Lattice gas on a chain with the infinite-range repulsion 81(2/3)ʳ, altered at short range

Each site of an infinite chain holds at most one classical particle, and every pair at distance r costs V(r) = 81(2/3)ʳ, except that V(1) = 30. Bound the least energy per site, E₀, over all configurations of density θ = 3/10, 3/7, 4/9 or 4/7.

Bounds, including those on the terms of a sum, are rounded outwards (lower ones down, upper ones up). Gaps come from the printed bounds.

Number the particles along the chain. The distance from one to its k-th successor is an integer with mean k/θ. If a potential U is convex, Jensen's inequality says that it costs least when that distance takes only the two nearest integers. Summing over k gives Hubbard's lower bound.

Here V = 30, 36, 24, 16, 32/3, 64/9, … is not convex, as its second difference is −18 at r = 2. The greatest convex U below V differs from it in U(2) = 151/6, U(3) = 61/3 and U(4) = 31/2.

Another bound treats distances below R exactly, by a linear program over the frequencies of R-site windows. The positive tail can be dropped, or kept as a convex potential by extending it linearly inwards. For R = 2 the extension is 48 at r = 1, which leaves −18 for the windows. Hubbard's bound on the convex part is then added to theirs.

At θ = 3/10, k = 1 to 3 cost at least (2U(3) + U(4))/3 ≥ 18.7222, (U(6) + 2U(7))/3 ≥ 5.5308 and U(10) ≥ 1.4046 per particle. Each further 3 in k adds 10 to the distances, and all those terms add at least 0.4988. The sum, times θ, gives E₀ ≥ 7.8469. The most even pattern, 1001001000 repeated, has E ≤ 8.6304. Domains that repeat 11000010000 on 11/50 and 1100001100000 on 39/50 of the chain do better, with E ≤ 8.2048. So Hubbard's bound leaves a gap of 4.4% of that energy. The table gives the lower bounds from windows, with their gaps.

R | tail dropped | tail kept
2 | 0 (100%) | 3.2303 (61%)
6 | 5.0333 (39%) | 7.8469 (4.4%)
8 | 7.1555 (13%) | 8.0011 (2.5%)
10 | 7.6551 (6.7%) | 8.1532 (0.63%)

So 8.1532 ≤ E₀ ≤ 8.2048.

At θ = 3/7, k = 1 to 3 cost at least (2U(2) + U(3))/3 ≥ 23.5555, (U(4) + 2U(5))/3 ≥ 12.2777 and U(7) ≥ 4.7407 per particle. Each further 3 in k adds 7 to the distances, and all those terms add at least 3.0576. The sum, times θ, gives E₀ ≥ 18.699. The most even pattern, 1010100 repeated, has E ≤ 22.390. Repeating 11001100011000 does better, with E ≤ 19.505. So Hubbard's bound leaves a gap of 4.1%.

R | tail dropped | tail kept
2 | 0 (100%) | 14.675 (25%)
6 | 15.238 (22%) | 19.188 (1.6%)
8 | 17.539 (10%) | 19.452 (0.27%)
10 | 18.743 (3.9%) | 19.452 (0.27%)

So 19.452 ≤ E₀ ≤ 19.505.

At θ = 4/9, k = 1 to 4 cost at least (3U(2) + U(3))/4 ≥ 23.95833, (U(4) + U(5))/2 ≥ 13.08333, (U(6) + 3U(7))/4 ≥ 5.33333 and U(9) ≥ 2.10699 per particle. Each further 4 in k adds 9 to the distances, and all those terms add at least 1.43613. The sum, times θ, gives E₀ ≥ 20.408. The most even pattern, 101010100 repeated, has E ≤ 24.538. Repeating 110011000 does better, with E ≤ 21.346. So Hubbard's bound leaves a gap of 4.4%.

R | tail dropped | tail kept
2 | 0 (100%) | 16.537 (23%)
6 | 16.790 (21%) | 21.113 (1.1%)
8 | 19.012 (11%) | 21.289 (0.27%)
10 | 20.651 (3.3%) | 21.289 (0.27%)

So 21.289 ≤ E₀ ≤ 21.346.

At θ = 4/7, k = 1 to 4 cost at least (U(1) + 3U(2))/4 = 26.375, (U(3) + U(4))/2 ≥ 17.9166, (3U(5) + U(6))/4 ≥ 9.7777 and U(7) ≥ 4.7407 per particle. Each further 4 in k adds 7 to the distances, and all those terms add at least 4.6636. The sum, times θ, gives E₀ ≥ 36.270. The most even pattern, 1101010 repeated, has E ≤ 42.105. Repeating 11100111001100 does better, with E ≤ 39.219. So Hubbard's bound leaves a gap of 7.5%.

R | tail dropped | tail kept
2 | 4.285 (89%) | 34.389 (12%)
6 | 31.904 (19%) | 38.903 (0.81%)
8 | 35.899 (8.5%) | 39.166 (0.14%)
10 | 37.855 (3.5%) | 39.166 (0.14%)

So 39.166 ≤ E₀ ≤ 39.219.

The linear programs took 0.7 s.